Bazley's matrices for the lowest Dᵉ state of two particles of masses 2 and 1 around a charge 6

In the continuum, with a fixed nucleus, in units of 1/6 bohr and 36 hartree,
H = p₁²/4 + p₂²/2 − 1/r₁ − 1/r₂ + 1/(6r₁₂).
Bound E, the bottom of the spectrum with L = 2 and even parity.

Final and intermediate bounds are rounded outwards (lower ones down, upper ones up), with their coefficients rounded in the safe direction. Gaps come from the printed bounds.

1. No repulsion. The lowest Dᵉ levels Eₖ are −19/18 (1s3d), −33/32 (1s4d), −51/50 (1s5d) and −73/72 (1s6d), with the continuum at −1, so E ≥ −1.05556. The radial functions, before normalizing, are
1s of particle 1: e^(−2r); 3d of particle 2: r²e^(−r/3); 4d of particle 2: (12r² − r³)e^(−r/4); 5d of particle 2: (525r² − 70r³ + 2r⁴)e^(−r/5).

2. The matrix B of r₁₂. With x < y the two radii, r₁₂'s Legendre series contains (x²/(3y) + y)P₀. Call the radial integrals Dₖ. For example, particle 1's 1s cloud, spherically averaged, lies at a mean distance r + 1/(4r) − (1/(4r) + 1/4)e^(−4r) from a point at radius r.
B₁₁ = D₀ ≈ 10.5278
B₁₂ = D₀ ≈ −3.37650
B₂₂ = D₀ ≈ 21.0156
B₁₃ = D₀ ≈ −1.32354
B₂₃ = D₀ ≈ −6.17078
B₃₃ = D₀ ≈ 34.5100

3. Projecting the repulsion. On any span of these states, 1/(6r₁₂) ≥ B⁻¹/6 by Cauchy–Schwarz, while states outside it keep at least the next bare level. With 1s3d alone, B₁₁ ≤ 10.528 gives E ≥ min(−19/18 + 1/(6·10.528), −33/32) ≥ −1.03973.
For more states, let M = 6B + diag(1/(Eₖ − e)). By Sylvester's law of inertia, the projected operator has as many levels below e as there are Eₖ < e, less the number of M's negative pivots. Each M below comes from the rounded B, and its pivots have the same signs with the exact B.
With 1s4d added, at e = −1.03931, above one bare level, M ≈ [1.6115, −20.25900; −20.25900, 250.1631] has pivots 1.61, −4.52. So E ≥ −1.03931.
With 1s5d added, at e = −1.03919, above one bare level, M ≈ [2.0629, −20.25900, −7.94124; −20.25900, 252.0382, −37.02468; −7.94124, −37.02468, 259.1705] has pivots 2.06, 53.1, −20.6. So E ≥ −1.03919.
Likewise, at e = −1.02225, above two bare levels, M ≈ [33.1418, −20.25900, −7.94124; −20.25900, 14.9825, −37.02468; −7.94124, −37.02468, 651.5044] has pivots 33.1, 2.60, −25.3, so the second Dᵉ level is at least −1.02225.

4. A trial state. Couple the orbitals e^(−7r) (s) and r²e^(−r) (d), which have ⟨p²⟩ = 49 and 1, and ⟨1/r⟩ = 7 and 1/3.
The first has the potential 1/r − (1/r + 7)e^(−14r), which over the second's radial density (8r⁶/45)e^(−2r) gives F⁰ ≈ 1/3 − 0.0000013 − 0.0000033 ≈ 0.333329.
Multiplying the exponents by t gives ⟨H⟩ ≤ 12.75t² − 7.277778t, whose minimum at t ≈ 0.2854 proves E ≤ −1.03855.

Result: −1.03919 ≤ E ≤ −1.03855. Relative to the trial energy's rise above step 1, 0.01701, the gaps are 6.9% (one state), 4.5% (two states) and 3.8% (three states). Removing the outer particle within this sector takes between 1.387 and 1.411 hartrees.

Second case. With a fixed nucleus, in units of 1/10 bohr and 100 hartree,
H = p₁²/4 + p₂²/2 − 1/r₁ − 1/r₂ + 1/(10r₁₂).

1. No repulsion. The lowest Dᵉ levels Eₖ are −19/18 (1s3d), −33/32 (1s4d), −51/50 (1s5d) and −73/72 (1s6d), with the continuum at −1, so E ≥ −1.055556. The radial functions, before normalizing, are
1s of particle 1: e^(−2r); 3d of particle 2: r²e^(−r/3); 4d of particle 2: (12r² − r³)e^(−r/4); 5d of particle 2: (525r² − 70r³ + 2r⁴)e^(−r/5).

2. The matrix B of r₁₂. As in the last case.

3. Projecting the repulsion. On any span of these states, 1/(10r₁₂) ≥ B⁻¹/10 by Cauchy–Schwarz, while states outside it keep at least the next bare level. With 1s3d alone, B₁₁ ≤ 10.528 gives E ≥ min(−19/18 + 1/(10·10.528), −33/32) ≥ −1.046058.
For more states, let M = 10B + diag(1/(Eₖ − e)).
With 1s4d added, at e = −1.045675, above one bare level, M ≈ [4.0691, −33.76500; −33.76500, 279.4801] has pivots 4.07, −0.70. So E ≥ −1.045675.
With 1s5d added, at e = −1.045562, above one bare level, M ≈ [5.2135, −33.76500, −13.23540; −33.76500, 280.0274, −61.70780; −13.23540, −61.70780, 384.2206] has pivots 5.21, 61.3, −3.65. So E ≥ −1.045562.
Likewise, at e = −1.025853, above two bare levels, M ≈ [71.6109, −33.76500, −13.23540; −33.76500, 24.8679, −61.70780; −13.23540, −61.70780, 515.9526] has pivots 71.6, 8.95, −2.50, so the second Dᵉ level is at least −1.025853.

4. A trial state. Couple the orbitals e^(−20r) (s) and r²e^(−3r) (d), which have ⟨p²⟩ = 400 and 9, and ⟨1/r⟩ = 20 and 1.
The first has the potential 1/r − (1/r + 20)e^(−40r), which over the second's radial density 388.8r⁶e^(−6r) gives F⁰ ≈ 1 − 0.0000049 − 0.000013 ≈ 0.999982.
Multiplying the exponents by t gives ⟨H⟩ ≤ 104.5t² − 20.90000t, whose minimum at t ≈ 0.1000 proves E ≤ −1.045.

Result: −1.045562 ≤ E ≤ −1.045. Relative to the trial energy's rise above step 1, 0.010556, the gaps are 10.0% (one state), 6.4% (two states) and 5.3% (three states). Removing the outer particle within this sector takes between 4.5 and 4.557 hartrees.

Third case. With a fixed nucleus, in units of 1/20 bohr and 400 hartree,
H = p₁²/4 + p₂²/2 − 1/r₁ − 1/r₂ + 1/(20r₁₂).

1. No repulsion. As in the last case.

2. The matrix B of r₁₂. As in the last case.

3. Projecting the repulsion. On any span of these states, 1/(20r₁₂) ≥ B⁻¹/20 by Cauchy–Schwarz, while states outside it keep at least the next bare level. With 1s3d alone, B₁₁ ≤ 10.528 gives E ≥ min(−19/18 + 1/(20·10.528), −33/32) ≥ −1.050807.
For more states, let M = 20B + diag(1/(Eₖ − e)).
With 1s4d added, at e = −1.050579, above one bare level, M ≈ [9.6138, −67.53000; −67.53000, 472.0477] has pivots 9.61, −2.30. So E ≥ −1.050579.
With 1s5d added, at e = −1.050508, above one bare level, M ≈ [12.4403, −67.53000, −26.47080; −67.53000, 472.2385, −123.41560; −26.47080, −123.41560, 722.9783] has pivots 12.4, 106, −8.57. So E ≥ −1.050508.
Likewise, at e = −1.028561, above two bare levels, M ≈ [173.5115, −67.53000, −26.47080; −67.53000, 48.4265, −123.41560; −26.47080, −123.41560, 807.0088] has pivots 174, 22.1, −4.49, so the second Dᵉ level is at least −1.028561.

4. A trial state. Couple the orbitals e^(−19r) (s) and r²e^(−3r) (d), which have ⟨p²⟩ = 361 and 9, and ⟨1/r⟩ = 19 and 1.
The first has the potential 1/r − (1/r + 19)e^(−38r), which over the second's radial density 388.8r⁶e^(−6r) gives F⁰ ≈ 1 − 0.0000064 − 0.000017 ≈ 0.999977.
Multiplying the exponents by t gives ⟨H⟩ ≤ 94.75t² − 19.95000t, whose minimum at t ≈ 0.1053 proves E ≤ −1.050138.

Result: −1.050508 ≤ E ≤ −1.050138. Relative to the trial energy's rise above step 1, 0.005418, the gaps are 12.3% (one state), 8.1% (two states) and 6.8% (three states). Removing the outer particle within this sector takes between 20.05 and 20.21 hartrees.